Ground-state bootstrap of a circuit of four Josephson junctions on three islands

Superconducting islands 1, 2 and 3 and the ground, 0, are joined by the junctions 1–3 (area 2), 2–0, 2–3 (area 2, flux phase π) and 3–0. A junction of the default area, 1, has capacitance C and Josephson energy 6, in units of e²/2C. A further capacitance C joins each of 1–0, 2–0 and 3–0. H = 4nᵀc⁻¹n + V, where c is the capacitance matrix in units of C, nⱼ = −i ∂/∂φⱼ counts Cooper pairs, with no cut-off, and
  V = −6 cos φ₂ − 6 cos φ₃ − 12 cos(φ₁ − φ₃) + 12 cos(φ₂ − φ₃).
Bound the ground energy E₀ on both sides.

Bounds, including derived ones, are rounded outwards (lower ones down, upper ones up). Gaps and growth factors come from the printed numbers.

Here c = [3, 0, −2; 0, 4, −2; −2, −2, 6], so the charging energy is (20n₁² + 8n₁n₂ + 16n₁n₃ + 14n₂² + 12n₂n₃ + 12n₃²)/11. The ground state is invariant under (φ₁, φ₂, φ₃) → (−φ₁, −φ₂, −φ₃). For an angle θ, write i[H, θ] = 2κm with [θ, m] = i, and V′ = i[m, V]. The stationarity of m sin tθ is the recursion 2κt⟨m cos tθ m⟩ = ⟨V′ sin tθ⟩ − ½κt³⟨cos tθ⟩. For instance, at t = 1:
  θ = φ₁ − φ₃: κ = 16/11, m = 0.75n₁ − 0.125n₂ − 0.25n₃, V′ = −0.75 sin φ₂ − 1.5 sin φ₃ + 12 sin(φ₁ − φ₃) − 1.5 sin(φ₂ − φ₃)
    ⟨m cos θ m⟩ = (528 + 66⟨cos φ₁⟩ − 64⟨cos(φ₁ − φ₃)⟩ − 66⟨cos(φ₁ − φ₂)⟩ + 33⟨cos(φ₁ + φ₂ − φ₃)⟩ − 66⟨cos(φ₁ − 2φ₃)⟩ − 33⟨cos(φ₁ − φ₂ − φ₃)⟩ − 528⟨cos(2φ₁ − 2φ₃)⟩ + 66⟨cos(φ₁ + φ₂ − 2φ₃)⟩)/256
  θ = φ₂: κ = 14/11, m = (2n₁ + 7n₂ + 3n₃)/7, V′ = (42 sin φ₂ + 18 sin φ₃ − 12 sin(φ₁ − φ₃) − 48 sin(φ₂ − φ₃))/7
    ⟨m cos θ m⟩ = (231 − 49⟨cos φ₂⟩ − 264⟨cos φ₃⟩ − 231⟨cos 2φ₂⟩ − 99⟨cos(φ₂ + φ₃)⟩ + 99⟨cos(φ₂ − φ₃)⟩ + 66⟨cos(φ₁ + φ₂ − φ₃)⟩ − 66⟨cos(φ₁ − φ₂ − φ₃)⟩ + 264⟨cos(2φ₂ − φ₃)⟩)/196

For a real periodic F, H is the local energy ε = (H exp F)/exp F plus a positive form in the operators ∂ⱼ − ∂ⱼF. Take
  F = 0.9 cos φ₂ + cos φ₃ + 1.8 cos(φ₁ − φ₃) − 1.9 cos(φ₂ − φ₃)
  ∂₁F = −1.8 sin(φ₁ − φ₃)
  ∂₂F = −0.9 sin φ₂ + 1.9 sin(φ₂ − φ₃)
  ∂₃F = −sin φ₃ + 1.8 sin(φ₁ − φ₃) − 1.9 sin(φ₂ − φ₃)
  ε = (−6286 − 720 cos φ₁ − 4200 cos φ₂ − 4032 cos φ₃ − 10320 cos(φ₁ − φ₃) + 684 cos(φ₁ − φ₂) + 567 cos 2φ₂ + 540 cos(φ₂ + φ₃) + 10000 cos(φ₂ − φ₃) + 600 cos 2φ₃ − 324 cos(φ₁ + φ₂ − φ₃) + 720 cos(φ₁ − 2φ₃) + 324 cos(φ₁ − φ₂ − φ₃) − 1368 cos(2φ₂ − φ₃) − 1140 cos(φ₂ − 2φ₃) + 2592 cos(2φ₁ − 2φ₃) − 684 cos(φ₁ + φ₂ − 2φ₃) + 2527 cos(2φ₂ − 2φ₃))/1100
A sum of squares proves ε ≥ −20.5, so E₀ ≥ −20.5.

At level L, an operator O combines products of up to L of V's exponentials, and of up to L − 1 with one nⱼ. Every state has ⟨O†O⟩ ≥ 0, and the ground state is stationary and has ⟨O†[H, O]⟩ ≥ 0 too. The least and greatest ⟨H⟩ that they allow bound E₀, by exactly checked semidefinite duals. The gap is from the lower bound to the best trial energy, relative to the zero-point energy, E₀ − min V ≈ 6.22.

L | operators | lower, from ⟨O†O⟩ alone | lower | upper | gap | seconds
1 | 12 | −20.17 | −19.91 | none | 0.10 | 0.1
2 | 62 | −19.329 | −19.2934 | −18.26 | 0.0015 | 6

Trial states give E₀ ≤ −16.33 (a product state) and E₀ ≤ −19.2838 (all |nⱼ| ≤ 9). With constraints left out at level 2:

restriction | lower | distance from the best trial energy grows by
only multiples of one term's angle | −19.305 | ×2.2
⟨O†[H, O]⟩ ≥ 0 only at level 1, stationarity kept | −19.325 | ×4.3
no product of two exponentials | −19.352 | ×7.1
no new operator uses φ₂ | −19.333 | ×5.1
no new operator uses φ₂ − φ₃ | −19.333 | ×5.1

The constraints bound other means too. The last two columns are uncertified.

mean of | certified at level 2, with ⟨H⟩ ≤ the trial energy | an optimum of ⟨O†O⟩ ≥ 0 at level 1 | product state
cos(φ₁ − φ₃) | [0.8759, 0.8775] | 0.88 | 0.79
cos φ₂ | [0.02, 0.17] | 0.20 | 0.17
cos(φ₂ − φ₃) | [−0.812, −0.800] | −0.78 | −0.68
cos φ₃ | [0.15, 0.30] | 0.26 | 0.33
n₁² | [0.9572, 0.9658] | 0.85 | 0.80
n₁n₂ | [−0.059, −0.046] | −0.040 | 0 within 10⁻⁴
n₃² | [1.848, 1.930] | 1.58 | 1.50

O = 0.8 sin φ₂ − sin φ₃ + 0.4 sin(φ₂ − φ₃) has zero mean, ⟨O[H, O]⟩ ≤ 1.122 and ⟨O²⟩ ≥ 2.169, so E₁ − E₀ ≤ 0.518 (diagonalization gives 0.400). With a flux phase of 0 on junction 2–3 instead, level 2 and a trial state put E₀ in [−27.9881, −27.9864], lower by at least 8.69. The harmonic approximation min V + ½Σω, with min V ≈ −25.5 and ω ≈ 2.17, 5.17, 6.10, gives −18.78, which is provably too high.